Three-index conditions on a few orbitals: BCl₂⁻ with B–Cl at 2.8 Å, (14e, 10o)

The model geometry is C2v, with these bond lengths in Å: each B–Cl 1.92. Angle: Cl1–B–Cl2 102°. From there B–Cl1 and B–Cl2 are set to 2.8 Å, the pieces moving rigidly. H is the Coulomb Hamiltonian of 14 electrons in the 10 natural orbitals of a ¹A₁ CASSCF/def2-SVP solution, with 13 inner orbitals (6 a₁, 1 a₂, 1 b₁, 5 b₂) kept full. This finite model is defined by its integrals in double precision, and its lower bounds say nothing about the continuum.

Orbitals (C2v labels; main atomic weights):
1 (a₁), 2 (b₂): nonbonding; Cl 3p 98%
3 (a₂): nonbonding π; Cl 3p 100%
4 (b₁): nonbonding π; Cl 3p 97%
5 (a₁): σ(B–Cl); Cl 3p 76%, B 2s 14%
6 (b₂): σ(B–Cl); Cl 3p 84%, B 2p 16%
7 (a₁): on B; B 2s 84%, B 2p 8%
8 (b₁): B 2pπ
9 (b₂): on B; B 2p 82%, Cl 3p 16%
10 (a₁): on B; B 2p 78%, Cl 3p 15%

The determinant Φ with occupations |2222222000⟩ lies at −943.2846 hartree. E is H's lowest singlet eigenvalue, in millihartree (mEh) from there, and −E will be called the correlation energy. On which orbitals must T1 and T2′ be imposed to mend the DQG lower bound?

Energy bounds are rounded outwards (lower ones down, upper ones up). The gaps and percentages that follow come from the printed numbers.

⟨H⟩ is linear in the one- and two-electron density matrices (the moments), so its minimum under conditions that every state obeys is a lower bound, here certified in interval arithmetic. The minimizing moments are called the optimum. With annihilators a, occupations n = a†a and their total N, ⟨B†B⟩ ≥ 0 for any linear combination B of monomials aa (D), a†a† (Q) or a†a (G). For aaa (T1) or a†aa (T2), the three-electron terms cancel in ⟨B†B + BB†⟩ ≥ 0. T2′ is ⟨B†B + CC†⟩ ≥ 0, where C is of type a†aa and B adds single annihilators to it. The moments are spin-invariant, and obey the sum rules ⟨X(N − 14)⟩ = ⟨XS_z⟩ = 0 for X = 1 or a†a.

Full CI (1,294 ¹A₁ functions) gives a state Ψ with the leading weights |2222222000⟩ 0.903, |2222220200⟩ 0.033, |2222220020⟩ 0.015, |2222220002⟩ 0.011, |2222112011⟩ 0.0090, |2222211011⟩ 0.0046 and occupations 1.999, 1.998, 1.998, 1.994, 1.972, 1.968, 1.870, 0.079, 0.064, 0.057. Ψ proves E ≤ −64.2010 and is numerically exact, so a lower bound's gap to that is its own slack. DQG gives E ≥ −70.58 in 0.6 s, a gap of 6.379 mEh, or 9.9% of the correlation energy.

Restricted to k orbitals, T1 and T2′ are matrices with one row for each operator, or k(2k² − k + 1) spin-adapted rows. The DQG optimum, with (uncertified) occupations 1.998, 1.997, 1.997, 1.992, 1.961, 1.956, 1.841, 0.112, 0.079, 0.066, violates them by over 10⁻⁵ on 6 of the 45 pairs, 42 of the 120 triples and 126 of the 210 quadruples of orbitals. An eigenvalue is the least value of a condition's mean square over B with coefficients of norm 1. Each line below adds the conditions on one of the most violated sets to DQG, or on all sets of a size at once, as separate matrices.
orbitals | rows | lowest eigenvalue | E ≥ | DQG gap closed
{6,10} | 14 | −0.0034 | −70.57 | 0.2%
{5,7} | 14 | −0.0024 | −70.52 | 0.9%
{5,7,10} | 48 | −0.0055 | −70.21 | 5.8%
{5,7,8} | 48 | −0.0050 | −70.28 | 4.7%
{7,9,10} | 48 | −0.0041 | −70.54 | 0.6%
{5,7,8,10} | 116 | −0.0095 | −69.87 | 11%
{6,7,9,10} | 116 | −0.0085 | −70.01 | 8.9%
{5,7,9,10} | 116 | −0.0074 | −70.09 | 7.7%
{5,7,8,9} | 116 | −0.0063 | −70.08 | 7.8%
all pairs | 630 | – | −70.44 | 2.2%
all triples | 5760 | – | −69.82 | 12%

Now grow the best of those quadruples, 5 [σ(B–Cl)], 7 [on B], 8 [B 2pπ] and 10 [on B], by adding each time the orbital that exposes the lowest eigenvalue. The DQG optimum violates T1 on the set. Take B₁ = a₁₀↑a₈↓a₈↑, B₂ = a₁₀↑a₇↓a₇↑, B₃ = a₁₀↑a₅↓a₅↑ and B₄ = a₁₀↑a₇↑a₅↓ (braces are anticommutators).
rounded mean of | Ψ | DQG
{B₁†, B₁} = n₈↑n₈↓n₁₀↑ + (1−n₈↑)(1−n₈↓)(1−n₁₀↑) = 1 − n₈↑ − n₈↓ − n₁₀↑ + n₈↑n₈↓ + n₈↑n₁₀↑ + n₈↓n₁₀↑ | 0.9318 | 0.9128
{B₂†, B₂} = n₇↑n₇↓n₁₀↑ + (1−n₇↑)(1−n₇↓)(1−n₁₀↑) | 0.0612 | 0.0678
{B₃†, B₃} = n₅↑n₅↓n₁₀↑ + (1−n₅↑)(1−n₅↓)(1−n₁₀↑) | 0.0173 | 0.0111
{B₄†, B₄} = n₅↓n₇↑n₁₀↑ + (1−n₅↓)(1−n₇↑)(1−n₁₀↑) | 0.0095 | 0.0030
{B₁†, B₂} = [n₁₀↑ + (1−n₁₀↑)]a†₈↑a†₈↓a₇↓a₇↑ = a†₈↑a†₈↓a₇↓a₇↑ | −0.1765 | −0.2043
{B₁†, B₃} = [n₁₀↑ + (1−n₁₀↑)]a†₈↑a†₈↓a₅↓a₅↑ = a†₈↑a†₈↓a₅↓a₅↑ | −0.0095 | −0.0051
{B₁†, B₄} = [n₁₀↑ + (1−n₁₀↑)]a†₈↑a†₈↓a₇↑a₅↓ = a†₈↑a†₈↓a₇↑a₅↓ | 0.0320 | 0.0206
{B₂†, B₃} = [n₁₀↑ + (1−n₁₀↑)]a†₇↑a†₇↓a₅↓a₅↑ = a†₇↑a†₇↓a₅↓a₅↑ | 0.0112 | 0.0121
{B₂†, B₄} = −[n₇↑n₁₀↑ − (1−n₇↑)(1−n₁₀↑)]a†₇↓a₅↓ = (1 − n₇↑ − n₁₀↑)a†₇↓a₅↓ | −0.0080 | −0.0019
{B₃†, B₄} = −[n₅↓n₁₀↑ − (1−n₅↓)(1−n₁₀↑)]a†₅↑a₇↑ = (1 − n₅↓ − n₁₀↑)a†₅↑a₇↑ | −0.0046 | −0.0036
For B = B₁ + 4B₂ − 5B₃ − 8B₄, the last column gives ⟨B†B + BB†⟩ = 0.9128 + 16×0.0678 + 25×0.0111 + 64×0.0030 − 8×0.2043 + 10×0.0051 − 16×0.0206 − 40×0.0121 + 64×0.0019 − 80×0.0036 = −0.0963, against 0.8185 in Ψ.
The DQG optimum violates T2′ on the set. Take B₁ = a†₁₀↓a₁₀↑a₅↑ and B₂ = a†₁₀↓a₁₀↑a₇↑.
rounded mean of | Ψ | DQG
{B₁†, B₁} = n₅↑n₁₀↑(1−n₁₀↓) + (1−n₅↑)(1−n₁₀↑)n₁₀↓ = n₁₀↓ + n₅↑n₁₀↑ − n₅↑n₁₀↓ − n₁₀↑n₁₀↓ | 0.0063 | 0.0016
{B₂†, B₂} = n₇↑n₁₀↑(1−n₁₀↓) + (1−n₇↑)(1−n₁₀↑)n₁₀↓ | 0.0083 | 0.0013
{B₁†, B₂} = [n₁₀↑(1−n₁₀↓) − (1−n₁₀↑)n₁₀↓]a†₅↑a₇↑ = (n₁₀↑ − n₁₀↓)a†₅↑a₇↑ | 0.0024 | 0.0032
In the last column the cross term's size exceeds the Cauchy–Schwarz limit √(0.0016×0.0013) = 0.0014. For B = B₁ − B₂, ⟨B†B + BB†⟩ = 0.0016 + 0.0013 − 2×0.0032 = −0.0035, against 0.0098 in Ψ. With 116 rows on {5,7,8,10} (0.7 s), E ≥ −69.87: 11% of the DQG gap is closed.

Adding orbital 1, 2, 3, 4, 6 or 9 would expose an eigenvalue of −0.00099, −0.00034, −0.00043, −0.0022, −0.0062 or −0.011, so 9 [on B] is next. The previous optimum violates T1 on the enlarged set. Take B₁ = a₉↓a₉↑a₈↑, B₂ = a₁₀↓a₁₀↑a₈↑ and B₃ = a₈↑a₇↓a₇↑.
rounded mean of | Ψ | optimum
{B₁†, B₁} = n₈↑n₉↑n₉↓ + (1−n₈↑)(1−n₉↑)(1−n₉↓) = 1 − n₈↑ − n₉↑ − n₉↓ + n₈↑n₉↑ + n₈↑n₉↓ + n₉↑n₉↓ | 0.9217 | 0.9108
{B₂†, B₂} = n₈↑n₁₀↑n₁₀↓ + (1−n₈↑)(1−n₁₀↑)(1−n₁₀↓) | 0.9252 | 0.9106
{B₃†, B₃} = n₇↑n₇↓n₈↑ + (1−n₇↑)(1−n₇↓)(1−n₈↑) | 0.0293 | 0.0330
{B₁†, B₂} = [n₈↑ + (1−n₈↑)]a†₉↑a†₉↓a₁₀↓a₁₀↑ = a†₉↑a†₉↓a₁₀↓a₁₀↑ | 0.0170 | 0.0156
{B₁†, B₃} = [n₈↑ + (1−n₈↑)]a†₉↑a†₉↓a₇↓a₇↑ = a†₉↑a†₉↓a₇↓a₇↑ | −0.1188 | −0.1437
{B₂†, B₃} = [n₈↑ + (1−n₈↑)]a†₁₀↑a†₁₀↓a₇↓a₇↑ = a†₁₀↑a†₁₀↓a₇↓a₇↑ | −0.1008 | −0.1120
For B = B₁ + B₂ + 7B₃, the last column gives ⟨B†B + BB†⟩ = 0.9108 + 0.9106 + 49×0.0330 + 2×0.0156 − 14×0.1437 − 14×0.1120 = −0.1102, against 0.2422 in Ψ.
The previous optimum violates T2′ on the enlarged set. Take B₁ = a†₇↓a₁₀↑a₉↑ and B₂ = a†₁₀↓a₉↑a₇↑.
rounded mean of | Ψ | optimum
{B₁†, B₁} = (1−n₇↓)n₉↑n₁₀↑ + n₇↓(1−n₉↑)(1−n₁₀↑) = n₇↓ − n₇↓n₉↑ − n₇↓n₁₀↑ + n₉↑n₁₀↑ | 0.9077 | 0.9122
{B₂†, B₂} = n₇↑n₉↑(1−n₁₀↓) + (1−n₇↑)(1−n₉↑)n₁₀↓ | 0.0194 | 0.0119
{B₁†, B₂} = [n₉↑ + (1−n₉↑)]a†₁₀↑a†₁₀↓a₇↓a₇↑ = a†₁₀↑a†₁₀↓a₇↓a₇↑ | −0.1008 | −0.1120
In the last column the cross term's size exceeds the Cauchy–Schwarz limit √(0.9122×0.0119) = 0.1042. For B = B₁ + 7B₂, ⟨B†B + BB†⟩ = 0.9122 + 49×0.0119 − 14×0.1120 = −0.0727, against 0.4471 in Ψ. With 230 rows on {5,7,8,9,10} (0.8 s), E ≥ −68.93: 26% of the DQG gap is closed.

Adding orbital 1, 2, 3, 4 or 6 would expose an eigenvalue of −0.0058, −0.0059, −0.0058, −0.0054 or −0.016, so 6 [σ(B–Cl)] is next. The previous optimum violates T1 on the enlarged set. Take B₁ = a₁₀↑a₇↑a₆↑, B₂ = a₁₀↑a₆↑a₅↑ and B₃ = a₉↑a₇↑a₅↑.
rounded mean of | Ψ | optimum
{B₁†, B₁} = n₆↑n₇↑n₁₀↑ + (1−n₆↑)(1−n₇↑)(1−n₁₀↑) = 1 − n₆↑ − n₇↑ − n₁₀↑ + n₆↑n₇↑ + n₆↑n₁₀↑ + n₇↑n₁₀↑ | 0.0097 | 0.0124
{B₂†, B₂} = n₅↑n₆↑n₁₀↑ + (1−n₅↑)(1−n₆↑)(1−n₁₀↑) | 0.0138 | 0.0123
{B₃†, B₃} = n₅↑n₇↑n₉↑ + (1−n₅↑)(1−n₇↑)(1−n₉↑) | 0.0115 | 0.0070
{B₁†, B₂} = −[n₆↑n₁₀↑ − (1−n₆↑)(1−n₁₀↑)]a†₇↑a₅↑ = (1 − n₆↑ − n₁₀↑)a†₇↑a₅↑ | −0.0049 | −0.0048
{B₁†, B₃} = [n₇↑ + (1−n₇↑)]a†₆↑a†₁₀↑a₉↑a₅↑ = a†₆↑a†₁₀↑a₉↑a₅↑ | 0.0094 | 0.0100
{B₂†, B₃} = [n₅↑ + (1−n₅↑)]a†₆↑a†₁₀↑a₉↑a₇↑ = a†₆↑a†₁₀↑a₉↑a₇↑ | −0.0081 | −0.0097
For B = B₁ − B₂ − 2B₃, the last column gives ⟨B†B + BB†⟩ = 0.0124 + 0.0123 + 4×0.0070 + 2×0.0048 − 4×0.0100 − 4×0.0097 = −0.0165, against 0.0093 in Ψ.
The previous optimum violates T2′ on the enlarged set. Take B₁ = a†₉↓a₇↑a₆↑ and B₂ = a†₇↓a₉↑a₆↑.
rounded mean of | Ψ | optimum
{B₁†, B₁} = n₆↑n₇↑(1−n₉↓) + (1−n₆↑)(1−n₇↑)n₉↓ = n₉↓ + n₆↑n₇↑ − n₆↑n₉↓ − n₇↑n₉↓ | 0.913 | 0.916
{B₂†, B₂} = n₆↑(1−n₇↓)n₉↑ + (1−n₆↑)n₇↓(1−n₉↑) | 0.018 | 0.016
{B₁†, B₂} = −[n₆↑ + (1−n₆↑)]a†₇↑a†₇↓a₉↓a₉↑ = −a†₇↑a†₇↓a₉↓a₉↑ | 0.119 | 0.137
In the last column the cross term's size exceeds the Cauchy–Schwarz limit √(0.916×0.016) = 0.121. For B = B₁ − 6B₂, ⟨B†B + BB†⟩ = 0.916 + 36×0.016 − 12×0.137 = −0.152, against 0.133 in Ψ. With 402 rows on {5,6,7,8,9,10} (1.0 s), E ≥ −66.52: 64% of the DQG gap is closed.

Adding orbital 1, 2, 3 or 4 would expose an eigenvalue of −0.0045, −0.0046, −0.0046 or −0.0057, so 4 [nonbonding π] is next. With 644 rows on {4,5,6,7,8,9,10} (1.6 s), E ≥ −65.800: 75% of the DQG gap is closed.

Adding orbital 1, 2 or 3 would expose an eigenvalue of −0.0039, −0.0030 or −0.0026, so 1 [nonbonding] is next. With 968 rows on {1,4,5,6,7,8,9,10} (3.4 s), E ≥ −65.172: 85% of the DQG gap is closed.

Adding orbital 2 or 3 would expose an eigenvalue of −0.0020 or −0.0017, so 2 [nonbonding] is next. With 1,386 rows on {1,2,4,5,6,7,8,9,10} (8.5 s), E ≥ −64.774: 91% of the DQG gap is closed.

Orbital 3 [nonbonding π] comes last. With 1,910 rows on {1,2,3,4,5,6,7,8,9,10} (14 s), E ≥ −64.3047: 98% of the DQG gap is closed, and 0.1037 mEh (0.16% of the correlation energy) is left.

So 6 of the 10 orbitals, with 21% of the rows, bring 65% of what all 10 gain.